Onsager's bound for 22 line charges in an anisotropic harmonic trap

22 classical line charges (or point vortices) move in a plane: 12 of kind A (charge q = 1), 8 of kind B (charge q = 4) and 2 of kind C (charge q = 13). A pair at distance r has the energy −qq′ ln r, and the trap gives each particle q(x² + 16y²)/2. Enclose the lowest energy E₀.

Bounds are rounded outwards (lower ones down, upper ones up). Gaps come from the printed bounds.

Onsager's idea is to smear each charge over a disc of radius a. By Newton's theorem that can only lower the repulsions, and it adds the self-energy q²(1/8 − ½ ln a). The result is a charged fluid, whose energy is convex in its density, so it can't lie below the fluid's equilibrium.

The fluid. A uniform ellipse with charge Q = 70 and semi-axes X, Y has the inner field 2Q(x/X, y/Y)/(X + Y). To cancel the trap it needs X(X + Y) = 140 and Y(X + Y) = 35/4. So (X + Y)² = 595/4, X = 11.4789 and Y = 0.7174. Its energy is Q²[3/8 − ½ ln((X + Y)/2)] = 4900[3/8 − ¼ ln(595/16)] = −2592.07.

Smearing also raises a particle's trap energy by (17/8)qa². The two costs are least at a² = (2/17)q, when the disc has the fluid's density, and then total q²(3/8 − ½ ln a). The table uses the unrounded a.
kind | a | cost each | cost in all
A | 0.343 | 0.91002 | 10.92
B | 0.686 | 9.01509 | 72.12
C | 1.2367 | 45.42369 | 90.85
Subtracting 173.89 gives E₀ ≥ −2766.0.

The best of 300 numerical descents gives −2766.0 ≤ E₀ ≤ −2743.6. Smearing adds 14.06 to each of its second moments Σqx², which the table compares with the fluid's.
axis | fluid's edge | farthest particle | fluid's moment | crystal's | smeared crystal's
x | 11.48 | 10.80 | 2306 | 2199 | 2213
y | 0.72 | 0.34 | 9.007 | 0.7302 | 14.79

Overlapping discs account for 0.1% of the gap (uncertified, from unrounded values): 10 AA pairs within 0.69, the closest at 0.55 (0.1%); 7 AB pairs within 1.03, the closest at 0.97 (under 0.1%) and 2 BB pairs within 1.37, the closest at 1.23 (under 0.1%). The rest is the smeared crystal's energy above the fluid's. Relative to Σq² = 478, the gap is 4.7%. Other shapes, each at its best size, do no better:
smearing | lower bound | gap
hollow rings | −2789.1 | 9.5%
Gaussian clouds | −2775.2 | 6.6%
discs of one radius, 0.896 | −2797.5 | 11%